Bosons with attraction between neighbours on the ruby lattice at filling 1

Each site of the infinite ruby lattice (the 3.4.6.4 tiling) holds any number of bosons, n = b†b. A site has 2 hexagon bonds and 2 triangle bonds.
H = −Σ_hexagon K_ij − ¼ Σ_triangle K_ij − ½ Σ_hexagon n_i n_j − (1/8) Σ_triangle n_i n_j + Σ u_i, with K_ij = b_i†b_j + h.c. and u = 2n(n − 1).
Bound e, the lowest energy per site at mean density ⟨n⟩ = 1.

Bounds and percentage ranges are rounded outwards (lower ends down, upper ends up). Gaps and other percentages come from the printed numbers.

Anderson's bound writes H as a sum of overlapping cluster Hamiltonians h, each at least its lowest level. A chemical potential handles the density: replacing u by v = u + 0.4n shifts e by 0.4. Each h conserves N = Σ n, so small N can be diagonalized (levels at or near the minimum are rounded down, to certified floors). For the tail of large N, h is bounded by a sum of one-site floors, since ±K_ij ≤ n_i + n_j, and 2n_i n_j ≤ n_i² + n_j².
A hexagon bond has h = −K₁₂ − ½n₁n₂ + 0.4(v₁ + v₂). On |1, 1⟩, |2, 0⟩ (symmetrized) it is [−0.18, −2; −2, 1.92]. For N = 0…4 the lowest levels are 0, −0.84, −1.3889, −1.371, −0.862. For whole n the floor is 0.55n² − 1.64n ≥ n − 3.08 on each end, so h ≥ N − 6.16, which is at least −1.16 from N = 5 on.
A triangle bond has 1/4 times the h of a hexagon bond.
So e ≥ −0.4 − 1.3889 − 0.3473 ≥ −2.137.

For the star of bonds around a site, let h be 0.56u + 0.36n at the centre, plus the mean of 0.37u + 0.5n − K − 0.5n n_centre over its 2 hexagon neighbours, plus the mean of 0.07u + 0.19n − 0.25K − 0.125n n_centre over its 2 triangle neighbours. For N = 0…8 the lowest levels are 0, −0.432, −0.691, −0.821, −0.874, −0.8764, −0.826, −0.725, −0.576, and none is below −0.377 from there to N = 14. For whole n the floor is 0.8075n² − 2.01n ≥ 0.3n − 1.5025 on the centre, 0.245n² − 0.62n ≥ 0.3n − 0.86 on each of 2 tips and 0.03875n² − 0.1n ≥ 0.3n − 1.03125 on each of 2 tips, so h ≥ 0.3N − 5.285, which is at least −0.785 from N = 15 on. The stars add up to H with u replaced by u + 1.05n, so e ≥ −1.05 − 0.8764 ≥ −1.927.

Trial states bound e from above. The best Gutzwiller product of one-site states that was found has probabilities P(0), P(1), … ≈ 0.221, 0.574, 0.188, 0.016, 0.001, <0.001, … with |⟨b⟩| = 0.92. From its unrounded amplitudes, on-site energy 0.957, neighbours' interaction −0.625 and hopping −2.125 give e ≤ −1.793. Products of clusters of 2 sites, holding 1/2 of the hexagon bonds, give −1.808. Those of 3 sites, holding 2/3 of the hexagon bonds, give −1.815. Those of 4 sites, holding 2/3 of the hexagon bonds and 1/6 of the triangle bonds, give −1.815.

In the table, a cluster's bonds first have equal weights within a class, each with its share of its ends. Then each u, n, K_ij and n_i n_j gets its own weight. The chemical potential is optimized for every entry. Sectors up to the listed N (lower for a row's smaller clusters) are certified one by one, on symmetric states, which hold the lowest level by Perron–Frobenius. A star's rim is the bonds among its tips. An asterisk means that the tail's floor is reached, so a higher N could do better. Gaps from the reweighted bounds to −1.815 are relative to T = 2.12, the size of the hopping energy in the cluster product.
clusters | sites | N ≤ | states in the largest sector | e ≥ (equal) | e ≥ (reweighted) | gap | seconds
bonds | 2, 2 | 24 | 13 | −2.137 | −2.137 | 15% | 0.1
triangles + hexagon bonds | 3, 2 | 8 | 10 | −2.111 | −2.106 | 14% | 0.07
4-rings | 4 | 10 | 76 | −1.985 | −1.985 | 8.0% | 0.05
stars | 5 | 16 | 1485 | −1.930 | −1.927 | 5.3% | 1
stars with their rims | 5 | 26 | 7840 | −1.940 | −1.923* | 5.1% | 7

For the stars with their rims, leaving the weights of n, of u or of the bonds unoptimized gives −1.926, −1.933 or −1.937. With all weights free, also making equivalent sites agree on every P(n) up to n = 4 gives −1.921. Thus −1.921 ≤ e ≤ −1.815, and the Gutzwiller bound is too high by 1.0% to 6.1% of T.

With the hopping scaled by s, using reweighted stars:
s | e ≥ | Gutzwiller e ≤ | its largest |⟨b⟩|
1/4 | −0.700 (limited by the tail) | −0.625 | 0
1/2 | −0.971 | −0.841 | 0.78
3/4 | −1.410 | −1.282 | 0.88
5/4 | −2.480 | −2.338 | 0.94
3/2 | −3.052 | −2.902 | 0.96
2 | −4.229 | −4.065 | 0.97
As e is concave in s, the true hopping energy at s = 1 is at least (−4.229 + 1.815)/1 = −2.414 and at most (−1.815 + 0.971)/0.5 = −1.688.